Bounds on the magnetization curve of the spin-1 Heisenberg antiferromagnet on the anisotropic triangular lattice, J = (1, 1/4)

Spins 1 sit on the infinite anisotropic triangular lattice. Its 2D cell has one site (A), and A(0,1) is A shifted by (0,1) cells. Each cell's three bonds form two symmetry classes:
class 1, J₁ = 1: A–A(0,1), A–A(1,−1) (making a connected net)
class 2, J₂ = 1/4: A–A(1,0) (making chains)
H = Σ J Sᵢ·Sⱼ − h Σ Sᶻᵢ counts each bond once, with ħ = 1. Bound the ground-state energy per site e at every h ≥ 0, and the field h* at which all spins become polarized.

Decimal bounds and ranges are rounded outwards (lower ends down, upper ends up). Gaps come from the rounded bounds.

Let c₁, c₂ be the mean of ⟨S·S⟩ over each class, and m that of ⟨Sᶻ⟩. Then e = 2c₁ + (1/4)c₂ − hm. A piece with total spin T has Tᶻ ≤ T, so any rising line under its levels, plotted against T, is an operator inequality in Tᶻ. Averaged over the piece's symmetry copies, it holds for these means in any state. S₁, S₂, … are a piece's spins as listed, and a sum of spins shares its letter with its quantum number.

The bond A–A(0,1) has levels −2, −1, 1 at T = 0, 1, 2, so c₁ ≥ max[−2, 2m − 2, 4m − 3].
The bond A–A(1,0) likewise gives c₂ ≥ max[−2, 2m − 2, 4m − 3].
(a) On the square {A, A(1,0), A(0,1), A(1,−1)} (opposite corners first), K = S₁+S₂, L = S₃+S₄ and T = K+L give K·L = (1/2)T(T+1) − (1/2)L(L+1) − (1/2)K(K+1). Its lowest level for each T is −6, −5, −3, 0, 4 at T = 0, 1, 2, 3, 4, and Tᶻ averages to 4m. So
  4c₁ ≥ max[−6, 4m − 6, 8m − 7, 12m − 9, 16m − 12].
(b) On the triangle {A, A(1,0), A(0,1)}, T = S₁+S₂+S₃ gives S₁·S₂ + S₁·S₃ + S₂·S₃ = (1/2)T(T+1) − 3. Its lowest level for each T is −3, −2, 0, 3 at T = 0, 1, 2, 3, and Tᶻ averages to 3m. So
  2c₁ + c₂ ≥ max[−3, 3m − 3, 6m − 4, 9m − 6].
(c) On the bow tie {A, A(0,1), A(−1,1), A(0,−1), A(1,−1)}, K = S₂+S₃, L = S₄+S₅, M = K+L and T = S₁+M give 2S₁·M + S₄·S₅ + S₂·S₃ = T(T+1) − M(M+1) + (1/2)L(L+1) + (1/2)K(K+1) − 6. Its lowest level for each T is −7, −8, −8, −8, 0, 10 at T = 0, 1, 2, 3, 4, 5, and Tᶻ averages to 5m. So
  8c₁ + 2c₂ ≥ max[−8, 40m − 32, 50m − 40].

Minimizing e under these, with c₁ ≤ 1, c₂ ≤ 1 and |m| ≤ 1, gives a broken line:
h | optimal c₁, c₂ | optimal m | e ≥
0 to 2 | −5/4, 1 | 1/4 | −9/4 − (1/4)h
2 to 9/2 | −21/20, 1/5 | 7/20 | −41/20 − (7/20)h
9/2 to 6 | −3/4, 1/2 | 1/2 | −11/8 − (1/2)h
6 to 27/4 | −1/4, 1/2 | 2/3 | −3/8 − (2/3)h
27/4 to 33/4 | 0, 3/4 | 3/4 | 3/16 − (3/4)h
above 33/4 | 1, 1 | 1 | 9/4 − h
As e is concave in h, and its slope is at least −1, only the corners need proof, each by a positive combination of the inequalities. For example:
  h = 0: e = (1/4)(−c₂) + (1/2)(4c₁ + c₂) ≥ −1/4 − 2 = −9/4
  h = 6: e = (3/2)(c₁ − 3m) + (1/4)(2c₁ + c₂ − 6m) ≥ −27/8 − 1 = −35/8
  h = 33/4: e = (3/2)(c₁ − 4m) + (1/4)(2c₁ + c₂ − 9m) ≥ −9/2 − 3/2 = −6

Trial states give upper bounds. In the cone state the spins have an azimuth advancing by 0° and 180° per cell along the axes, and one polar angle θ. So e ≤ −(7/4) sin²θ + (9/4) cos²θ − h cos θ, which is least at cos θ = (1/8)h, up to 1.
State 1 has all spins up: c₁ = 1, c₂ = 1 and m = 1, so e ≤ 9/4 − h.

The pieces are added one at a time below. Gaps are relative to 1.750, the size of the trial energy at h = 0. The last column is what the inequalities allow once e is at most the trial energy, before that is rounded.
h | e ≥ from bonds | with (a) | with (b) | with (c) | e ≤ | gap | m over its saturated value
0 | −4.500 | −3.500 | −3.000 | −2.250 | −1.750 (cone) | 29% | ≤ 0.42
2 | −4.500 | −3.500 | −3.000 | −2.750 | −2.000 (cone) | 43% | ≤ 0.60
4 | −4.500 | −3.875 | −3.459 | −3.450 | −2.750 (cone) | 40% | 0.12 to 0.77
6 | −5.250 | −4.750 | −4.375 | −4.375 | −4.000 (cone) | 21% | 0.31 to 0.89
8 | −6.250 | −6.000 | −5.813 | −5.813 | −5.750 (state 1) | 3.6% | 0.70 to 1.00

Above h = 33/4 the lower bound equals the polarized state's energy, so h* ≤ 33/4. The cone is lower than that state up to h = 8. So 8.000 ≤ h* ≤ 8.250.